Rydberg blockade on a 15-site patch of the kagome lattice, at detuning Δ = 2

15 atoms sit on a triangular grid of spacing 1 (dots are empty):
   .   1   2   .
 .   3   .   4   .
   5   6   7   8
 9   .  10   .  11
  12  13  14  15
A radius of 2.3 blockades 60 pairs. No such pair may be doubly excited. In units of half the Rabi frequency, H = −Σ σˣᵢ − Δk on the allowed configurations, where k counts excited atoms and Δ = 2. Bound the lowest energy E₀.

Bounds, including those on Hψ/ψ, ⟨k⟩ and the cliques' levels, are rounded outwards (lower ones down, upper ones up). Widths come from the printed bounds.

Keeping the blockade only inside the cliques {1,2,3,4,6}, {5,9,12,13}, {7,8,10,11,14,15} enlarges the space, which can only lower the energy. Each clique is then a superatom whose drive grows as √size, with lowest level −(2 + √(4 + 4×6))/2 > −3.646, −(2 + √(4 + 4×5))/2 > −3.45 and −(2 + √(4 + 4×4))/2 > −3.237, so E₀ ≥ −3.646 − 3.45 − 3.237 = −10.333.

Off-diagonal elements are ≤ 0, so E₀ ≥ min Hψ/ψ for any ψ > 0 (Barta). The N(k) configurations with k excitations leave at most F(k) atoms free to be excited. Take ψ = 0.69ᵏ. Then Hψ/ψ (last column) is lowest for an excited set that leaves the most free:
k | N | such a set | its free atoms | F | −k/0.69 − 2k − 0.69F ≥
0 | 1 | {} | {1…15} | 15 | −10.35
1 | 15 | {1} | {8…15} | 8 | −8.97
2 | 45 | {1,9} | {8,11,14,15} | 4 | −9.66
3 | 28 | {1,8,9} | {} | 0 | −10.35
So this ψ gives E₀ ≥ −10.35. From above, ψ = 0.95ᵏ weights the rows by N×0.9025ᵏ ≈ 1, 13.5, 36.7, 20.6. The unrounded weights give ⟨k⟩ ≥ 2.070, so E₀ ≤ −(2 + 2/0.95)⟨k⟩ ≤ −8.49.

Now let ψ be any function of k. Barta gives E₀ ≥ −9.77 if every ratio r(k) = ψ(k+1)/ψ(k) has F(k)r(k) ≤ 9.77 − 2k − k/r(k−1). Rounding each down:
  r(0) = 9.77/15 → 0.651
  r(1) = (9.77 − 2 − 1/0.651)/8 → 0.779
  r(2) = (9.77 − 4 − 2/0.779)/4 → 0.8
and finally 9.77 − 6 − 3/0.8 ≈ 0.020 ≥ 0. This is a tridiagonal eigenproblem with squared off-diagonals (k+1)F(k) = 15, 16, 12. Rayleigh's upper bound replaces F(k) by its mean (k+1)N(k+1)/N(k), giving 15, 2²×45/15 ≈ 12.0, 3²×28/45 ≈ 5.60.

Or each excited atom brings its own factor:
atoms | neighbours | factor | true occupation ≈
1, 2, 9, 11, 12, 15 | 1: {2…7} | 0.77 | 0.26
3, 4, 5, 8, 13, 14 | 3: {1,2,4,5,6,7,9,10} | 0.77 | 0.09
6, 7, 10 | 6: {1…5,7,8,9,10,12,13,14} | 0.22 | 0.004
Of the 89 configurations, none is worse than the first of these three:
  none excited, all free: −12×0.77 − 3×0.22 ≥ −9.900
  {3,8,13} excited, none free: −6 − 3/0.77 ≥ −9.897
  {3,8,12} excited, none free: −6 − 3/0.77 ≥ −9.897
So E₀ ≥ −9.900, against −10.35 with one factor.

Barta's and Rayleigh's bounds, each optimized separately, with parameters counted after symmetry and widths relative to the 2.9729 that driving provably gains below −6:
  ψ(k), from the two tridiagonal eigenvalues (3 parameters): [−9.7611, −8.6103], 39%
  a factor per excited atom (3 parameters): [−9.8951, −8.8860], 34%
  × a function of k (5 parameters): [−9.6209, −8.9095], 24%
  × a factor per free atom (8 parameters): [−9.0479, −8.9702], 2.6%
  × pair factors at distance 2 in the blockade graph (14 parameters): [−8.9961, −8.9725], 0.79%
  eigenvector (all 89 configurations): [−8.9730, −8.9729]

Eigenvectors also give E₀ ≥ −8.4519 at Δ = 1.75 and −9.5184 at 2.25. By concavity in Δ, the ground state's ⟨k⟩ lies between 4(8.9729 − 8.4519) = 2.084 and 4(9.5184 − 8.9729) = 2.182. So a measurement finds one of the 28 maximum independent sets with probability ≥ ⟨k⟩ − 2 ≥ 0.084 (numerically 0.37).